Necessary and sufficient conditions for the well e^(−r) − e^(−3r) to bind

In the continuum in three dimensions, H = −∇² − g v(r) (ħ = 1, mass ½), with v(r) = e^(−r) − e^(−3r). For angular momenta ℓ = 0, 1, 2, 3, 5, 7 and 10, bound the coupling at which the first bound state appears.

Bounds and their coefficients are rounded outwards (lower bounds down, sufficient couplings up). The table of lower bounds and the errors come from the printed numbers.

With t = ln r and λ = ℓ + ½, a sector binds exactly when some w(t), which stands for √r times the radial function, has ∫(w′² + λ²w²) dt < g∫q w² dt, where q = r²v. Hölder's inequality and the sharp Sobolev inequality on the line then require g^p I(p) ≥ C(2λ)^(2p−1), with I(p) = ∫q^p dt and C = p^p Γ(p)²/((p − 1)^(p−1) Γ(2p)) (Glaser–Martin–Grosse–Thirring). p = 1 is Bargmann's condition.

I(1) = ∫ [r e^(−r) − r e^(−3r)] dr = 1 − 1/9 = 8/9 ≈ 0.888889, so g ≥ 9λ/4
I(5/4) = ∫ r^(3/2) (e^(−r) − e^(−3r))^(5/4) dr ≈ 0.677493, so g ≥ 3.5207λ^(6/5)
I(3/2) = ∫ r²(e^(−r) − e^(−3r))^(3/2) dr ≈ 0.527507, so g ≥ 3.9116λ^(4/3)
I(2) = ∫ [r³e^(−2r) − 2r³e^(−4r) + r³e^(−6r)] dr = 3/8 − 3/64 + 1/216 = 575/1728 ≈ 0.332755, so g ≥ 4.0034λ^(3/2)
I(3) = ∫ [r⁵e^(−3r) − 3r⁵e^(−5r) + 3r⁵e^(−7r) − r⁵e^(−9r)] dr = 40/243 − 72/3125 + 360/117649 − 40/177147 ≈ 0.1444032, so g ≥ 3.6805λ^(5/3)
I(4) = ∫ [r⁷e^(−4r) − 4r⁷e^(−6r) + 6r⁷e^(−8r) − 4r⁷e^(−10r) + r⁷e^(−12r)] dr = 315/4096 − 35/2916 + 945/524288 − 63/312500 + 35/2985984 ≈ 0.0665141, so g ≥ 3.3787λ^(7/4)
I(6) = ∫ [r¹¹e^(−6r) − 6r¹¹e^(−8r) + 15r¹¹e^(−10r) − 20r¹¹e^(−12r) + 15r¹¹e^(−14r) − 6r¹¹e^(−16r) + r¹¹e^(−18r)] dr ≈ 0.0153713, so g ≥ 2.9921λ^(11/6)
p → ∞ is Hardy's bound. q peaks at r ≈ 2.07, where dq/dr = r(3r − 2)e^(−3r) − r(r − 2)e^(−r) vanishes, and q ≤ 0.53209 gives g ≥ 1.8793λ².

The resulting lower bounds on g are:
ℓ | p = 1 | 5/4 | 3/2 | 2 | 3 | 4 | 6 | ∞
0 | 1.12 | 1.532 | 1.552 | 1.41 | 1.15 | 1.00 | 0.839 | 0.469
1 | 3.37 | 5.72 | 6.71 | 7.354 | 7.23 | 6.86 | 6.29 | 4.22
2 | 5.62 | 10.5 | 13.2 | 15.8 | 16.948 | 16.79 | 16.05 | 11.7
3 | 7.87 | 15.8 | 20.7 | 26.2 | 29.69 | 30.259 | 29.74 | 23.0
5 | 12.3 | 27.2 | 37.9 | 51.6 | 63.0 | 66.7 | 68.125 | 56.8
7 | 16.8 | 39.5 | 57.4 | 82.2 | 105 | 114.8 | 120.29 | 105
10 | 23.6 | 59.1 | 89.9 | 136 | 185 | 206 | 222.9 | 207

Martin's s-wave condition is g² ∫v dr ∫r²v dr ≥ 1. Here ∫v dr = 1 − 1/3 = 2/3 ≈ 0.666667 and ∫r²v dr = 2 − 2/27 = 52/27 ≈ 1.92593, so g ≥ 0.88.

Any trial w gives a sufficient coupling, the left side's integral over the right's. Calogero's has a kink at r = R, and the Sobolev optimizers are smooth.
ℓ = 0: √min(r/R, R/r) with R = 1.9 gives 1/0.55794, or 1.80. √sech(ln(r/1.9)) gives (3π/8)/0.750065, or 1.5707.
ℓ = 1: min(r/R, R/r)^(3/2) with R = 2 gives 3/0.29800, or 10.07. sech(3 ln(r/1.9)/2) gives 4/0.535985, or 7.463.
ℓ = 2: min(r/R, R/r)^(5/2) with R = 2 gives 5/0.19702, or 25.4. sech²(5 ln(r/2)/4) gives 8/0.470480, or 17.004.
ℓ = 3: min(r/R, R/r)^(7/2) with R = 2 gives 7/0.14564, or 48.1. sech³(7 ln(r/2)/6) gives (64/5)/0.422426, or 30.302.
ℓ = 5: min(r/R, R/r)^(11/2) with R = 2 gives 11/0.094926, or 115.9. sech⁵(11 ln(r/2)/10) gives (512/21)/0.357648, or 68.171.
ℓ = 7: min(r/R, R/r)^(15/2) with R = 2 gives 15/0.070173, or 214. sech⁸(15 ln(r/2)/16) gives (98304/2431)/0.3335344, or 121.24.
ℓ = 10: min(r/R, R/r)^(21/2) with R = 2.1 gives 21/0.050399, or 417. sech⁸(21 ln(r/2)/16) gives (688128/12155)/0.247252, or 228.97.

A validated node count gives the true thresholds, and relative errors are measured from the middle of its interval. The table has them for the better upper bound and for the best finite p above. Its last columns share out the latter's loss, unless that is negligible, between the two inequalities, in the true state (uncertified).
ℓ | between | upper bound's error | p | its error | Hölder's share | Sobolev's
0 | 1.56574 and 1.56575 | 0.32% | 3/2 | 0.88% | 78% | 22%
1 | 7.4207 and 7.4208 | 0.57% | 2 | 0.90% | 63% | 37%
2 | 16.9849 and 16.9850 | 0.11% | 3 | 0.22% | 70% | 30%
3 | 30.2897 and 30.2898 | 0.040% | 4 | 0.10% | 73% | 27%
5 | 68.1551 and 68.1552 | 0.023% | 6 | 0.044% | 71% | 29%
7 | 121.045 and 121.046 | 0.16% | 6 | 0.62% | 53% | 47%
10 | 228.564 and 228.565 | 0.18% | 6 | 2.5% | 52% | 48%